Is there a gap in a qutrit chain with the moves 000 ↔ 022 and 210 ↔ 211?

Each site of an infinite chain has the states |0⟩, |1⟩, |2⟩, and H = Σhᵢ, where hᵢ acts on 3 consecutive sites as P₁ + P₂ + P₃, with orthogonal projectors on
P₁: |000⟩ + 3|022⟩
P₂: |210⟩ − |211⟩
P₃: |221⟩
Bound Δ, the infimum of the positive spectrum over all finite defects and domain walls between zero-energy states.

All bounds are rounded outwards (lower ones down, upper ones up). The percentage width comes from the printed bounds.

Up to period 3, the repeating patterns on which no term acts are 1, 2, 01, 02, 12, 001, 002, 011 and 012.

Upper bounds. H maps a finite defect in such patterns only to other shapes and positions of it, and any positive level among these is at least Δ. A search of hundreds of defects for low levels gave these examples:
- …111 0001 222… and …111 0221 222… form a closed class, which stays in place. On it 10H = [[1,3], [3,19]]. Here the lowest level is (10 − 3√10)/10 ≤ 0.05132.
- …111 00001 222…, …111 02201 222… and …111 00221 222… form a closed class, which stays in place. On it 10H = [[2,3,3], [3,9,0], [3,0,19]]. Here the lowest level is (10 − √91)/10 ≤ 0.04607.
- …111 210001 222…, …111 211001 222…, …111 210221 222… and …111 211221 222… form a closed class, which stays in place. On it 10H = [[6,−5,3,0], [−5,5,0,0], [3,0,24,−5], [0,0,−5,15]]. Here the lowest level is at most 0.02869, a root of 10x³ − 40x² + 36x − 1.

On 4 sites, h₁+h₂ splits the strings on which it acts into connected classes:
0000 0022 0220: [[2,3,3], [3,9,0], [3,0,9]]/10, eigenvalues 0, 9/10, 11/10
0001 0221: [[1,3], [3,19]]/10, characteristic polynomial 10x² − 20x + 1, eigenvalues (10 − 3√10)/10, (10 + 3√10)/10
0002 0222 (and 7 more with this spectrum): [[1,3], [3,9]]/10, eigenvalues 0, 1
1221 (and 2 more with this spectrum): 1
2210 2211: [[3,−1], [−1,3]]/2, eigenvalues 1, 2

On 5 sites, h₁+h₂+h₃ has these lowest classes:
00000 00022 00220 02200 02222: [[3,3,3,3,0], [3,10,0,0,3], [3,0,9,0,0], [3,0,0,9,0], [0,3,0,0,9]]/10, characteristic polynomial x(10x − 9)(1000x³ − 3100x² + 3090x − 981), eigenvalues 0, 0.676, 9/10, 1.08, 1.34
00001 00221 02201: [[2,3,3], [3,19,0], [3,0,9]]/10, characteristic polynomial (x − 1)(100x² − 200x + 9), eigenvalues (10 − √91)/10, 1, (10 + √91)/10
00002 00222 02202 (and 2 more with this spectrum): [[2,3,3], [3,9,0], [3,0,9]]/10, eigenvalues 0, 9/10, 11/10
00010 00011 02210 02211: [[1,0,3,0], [0,1,0,3], [3,0,24,−5], [0,3,−5,24]]/10, characteristic polynomial (10x² − 20x + 1)(5x² − 15x + 1), eigenvalues (10 − 3√10)/10, (15 − √205)/10, (10 + 3√10)/10, (15 + √205)/10
00012 02212 (and 3 more with this spectrum): [[1,3], [3,19]]/10, characteristic polynomial 10x² − 20x + 1, eigenvalues (10 − 3√10)/10, (10 + 3√10)/10
00020 02220 (and 26 more with this spectrum): [[1,3], [3,9]]/10, eigenvalues 0, 1
21000 21022 21100 21122: [[6,3,−5,0], [3,14,0,−5], [−5,0,5,0], [0,−5,0,5]]/10, characteristic polynomial x(x − 1)(2x² − 4x + 1), eigenvalues 0, (2 − √2)/2, 1, (2 + √2)/2

Lower bounds. Let εₘ be the least nonzero level of m consecutive terms with open ends. Terms more than 2 apart commute, so their products are ≥ 0, and ‖h‖ ≤ 1. Squaring the block and adding its translates, as Knabe did, then gives Δ ≥ (mεₘ − 2²)/(m − 2), which no length below makes positive. More flexibly, a semidefinite program makes Σᵢⱼhᵢhⱼ/(m − |i − j|) − γΣhᵢ/m + Y⊗1 − 1⊗Y ≥ 0 on the block, where Y acts on the excited states of m − 1 terms, within each class of strings that they connect. Over all translates Y cancels and only distant products are missing, so H² ≥ γH and Δ ≥ γ.
m | largest matrix | εₘ ≥ | in the class of | unknowns in Y | γ | seconds
3 | 5 | 0.0460 | 00001 | 20 | fails (≈ −0.41) | 0.04
4 | 8 | 0.0286 | 210001 | 105 | fails (≈ −0.18) | 0.1
5 | 13 | 0.0286 | 0210001 | 474 | 0.0236 | 3
6 | 21 | 0.0286 | 00210001 | 1989 | 0.0275 | 13

What mattered at m = 6. Each version of that inequality is limited by a worst block state (uncertified), whose products at distance 0, 1, … add up to about the best γ, in units of its energy. With Y = 0 it has 1, ≈0, 1, 49, ≈0, 49% of its energy on successive terms, whereas Y forces equal shares.
version | % of its energy in the leading parts of h | products by distance | γ
Y = 0 | P₁: 50, P₃: 49, the rest: 1 | 1.000, −0.011, −1.418, 0.0001, ≈0, ≈0 | none
no products beyond distance 2 | P₁: 56, P₃: 23, P₂: 21 | 1.000, −0.498, −0.709 | none
full | P₁: 62, P₃: 24, P₂: 14 | 1.0000, −0.5559, −0.5572, 0.1096, 0.0312, ≈0 | 0.0275

So 0.0275 ≤ Δ ≤ 0.02869, a width of 4.1% of the upper bound.